A Schur complement for the quantum dimer model on a strip of six triangles

The bonds ⟨ij⟩ are 1–2, 1–3, 2–3, 2–4, 3–4, 3–5, 4–5, 4–6, 5–6, 5–7, 6–7, 6–8, 7–8. The states are the coverings of all sites by disjoint bonds. Each way of re-pairing two dimers has amplitude −t, and adds v to the energy of the covering that allows it. Enclose the lowest eigenvalue E₀ for
  (a) t = 1; v = −4
  (b) t = 1; v = 5

Bounds, including intermediate ones, are rounded outwards (lower ones down, upper ones up). Percentages come from the rounded numbers as printed.

(a) No off-diagonal element is positive, so by Perron–Frobenius some ground state is nonnegative and has every symmetry. Up to the site permutation (1 8)(2 7)(3 6)(4 5), the amplitudes (with their weights) are ψ₁ on [1–2 3–4 5–6 7–8] (1), ψ₂ on [1–2 3–4 5–7 6–8] (2), ψ₃ on [1–2 3–5 4–6 7–8] (1), ψ₄ on [1–3 2–4 5–7 6–8] (1). The weight w counts the configurations that share an amplitude. H is symmetric for the squared norm Σ wψ², and ⟨H⟩ = Σ wψ(Hψ)/Σ wψ². On the amplitudes, H acts as
  (Hψ)₁ = −12ψ₁ − 2ψ₂ − ψ₃
  (Hψ)₂ = −ψ₁ − 8ψ₂ − ψ₄
  (Hψ)₃ = −ψ₁ − 4ψ₃
  (Hψ)₄ = −2ψ₂ − 8ψ₄

Single out ψ₁, which has the lowest diagonal entry. Call its index a, and write Hₐₖ for the coefficient of ψₖ in (Hψ)ₐ. The block Q of the other amplitudes has no positive off-diagonal element. So for any positive vector u, it exceeds the diagonal matrix of the ratios dₖ = (Qu)ₖ/uₖ by a sum of squares. Eliminating those amplitudes then proves H ≥ E, if E is below every dₖ and Σₖ HₐₖHₖₐ/(dₖ − E) ≤ Hₐₐ − E. With u = (1, …, 1) the ratios are −9, −4, −10, and E = −12.67 passes:
  2/(−9 + 12.67) + 1/(−4 + 12.67) ≤ 0.6603 ≤ −12 + 12.67 = 0.67.

With u = (2, 1, 1) the ratios are −17/2, −4, −12, and E = −12.61 passes:
  2/(−17/2 + 12.61) + 1/(−4 + 12.61) ≤ 0.6028 ≤ −12 + 12.61 = 0.61.

For an upper bound, ψ = (17, 4, 2, 2) has Hψ = (−214, −51, −25, −24) and ⟨H⟩ = (−3638 − 408 − 50 − 48)/(289 + 32 + 4 + 4) = −592/47 ≤ −12.5957. Second-order perturbation theory, Hₐₐ − Σₖ HₐₖHₖₐ/(Hₖₖ − Hₐₐ), gives −12 − 1/2 − 1/8 = −12.625, provably too low.

Hence −12.61 ≤ E₀ ≤ −12.5957, a gap of 2.4% of the trial energy's depth below the best unsymmetrized configuration (at −12). Numerically (uncertified) E₀ ≈ −12.5969, so the lower bound has 92% of the slack.

(b) Now
  (Hψ)₁ = 15ψ₁ − 2ψ₂ − ψ₃
  (Hψ)₂ = −ψ₁ + 10ψ₂ − ψ₄
  (Hψ)₃ = −ψ₁ + 5ψ₃
  (Hψ)₄ = −2ψ₂ + 10ψ₄

Single out ψ₃. With u = (1, …, 1) the ratios are 13, 8, 8, and E = 4.87 passes:
  1/(13 − 4.87) ≤ 0.1231 ≤ 5 − 4.87 = 0.13.

With u = (4, 1, 1) the ratios are 29/2, 5, 8, and E = 4.89 passes:
  1/(29/2 − 4.89) ≤ 0.1041 ≤ 5 − 4.89 = 0.11.

For an upper bound, ψ = (3, 1, 29, 0) has Hψ = (14, 7, 142, −2) and ⟨H⟩ = (42 + 14 + 4118)/(9 + 2 + 841) = 2087/426 ≤ 4.8991. Second-order perturbation theory gives 5 − 1/10 = 4.9, provably too high.

Hence 4.89 ≤ E₀ ≤ 4.8991, a gap of 9.0% of the trial energy's depth below the best unsymmetrized configuration (at 5). Numerically E₀ ≈ 4.89668, so the lower bound has 73% of the slack.